Relaxation rate of a birth–death process with stimulated and spontaneous emission

A count n = 0, 1, 2, … rises by one at rate b(n) = 0.5n(n − 1) + (n + 1) (pairwise autocatalysis + stimulated and spontaneous emission) and falls by one at rate d(n) = n + n(n − 1) (decay + pairwise competition). Bound the generator's gap Δ, with no cut-off on n.

Bounds are rounded outwards (lower ones down, upper ones up). Percentages come from the printed bounds.

For any observable f, the differences f(n+1) − f(n) decay under a tridiagonal matrix whose row n is −d(n), a(n) = b(n) + d(n+1), −b(n+1). Constants drop out, so its lowest level is Δ. A positive trial vector with successive ratios v(n) gives Chen's Barta-type bound Δ ≥ inf κ(n), κ = a(n) − d(n)/v(n−1) − b(n+1)v(n).
With v = 1, κ = n, and runs 0, 1, 2, 3, 4, 5, …. Its least value is at n = 0, and gives no bound.

From π(n+1)/π(n) = b(n)/d(n+1), the equilibrium π runs 0.345, 0.345, 0.173, 0.077, 0.034, 0.015, 0.0066, 0.0029, …, with median 1. Hardy's inequality gives Δ ≥ 1/(4B), where B is the largest product of a tail's probability and the resistance Σ1/(πb) between it and the median. From the unrounded π, the largest on each side are 1/b(0) = 1 for n = 0 and 0.310 × 1.45 for n ≥ 2. So Δ ≥ 1/(4 × 1) ≥ 0.250.

To force κ ≥ x, take p(n) = b(n+1)v(n) from the pivots p(n) = a(n) − x − b(n)d(n)/p(n−1):
n | b | d | a | p at x = 1.22, rounded down | at 1.23, up
0 | 1 | 0 | 2 | 0.78 | 0.77
1 | 2 | 1 | 6 | 2.21 | 2.18
2 | 4 | 4 | 13 | 4.54 | 4.44
3 | 7 | 9 | 23 | 7.9 | 7.59
4 | 11 | 16 | 36 | 12.5 | 11.6
5 | 16 | 25 | 52 | 18.7 | 16.3
6 | 22 | 36 | 71 | 27.4 | 21.2
7 | 29 | 49 | 93 | 39.9 | 24.8
8 | 37 | 64 | 118 | – | 21.3
9 | 46 | 81 | 146 | – | −30.1
As p(7) ≥ b(8), continue with v = 1. Then κ(8 + j) − 1.22 ≥ j + 6.78 ≥ 0, so Δ ≥ 1.22. The pivot −30.1 shows that a finite block has a level at or below 1.23, so Δ ≤ 1.23.

The same two tests, with x optimized:
pivots kept | tail v | Δ ≥ | Δ ≤ | width over the best upper bound | seconds
2 | 1 | 0.585 | 1.56 | 80% | 0.03
5 | 1 | 1.183 | 1.266 | 6.8% | 0.02
7 | 1 | 1.2193 | 1.2359 | 1.4% | 0.03
10 | 1 | 1.22558 | 1.2273 | 0.14% | 0.03
12 | 1 | 1.22598 | 1.22636 | 0.031% | 0.02
15 | 1 | 1.22607 | 1.22612 | 0.0041% | 0.03
17 | 1 | 1.22608 | 1.22610 | 0.0016% | 0.03

So 1.22608 ≤ Δ ≤ 1.22610, a width of 0.0016% of the upper bound. Hardy reaches 20% of that bound. The test function n has ⟨b⟩/Var n ≈ 3.21/1.75, about 1.50 times that bound (uncertified).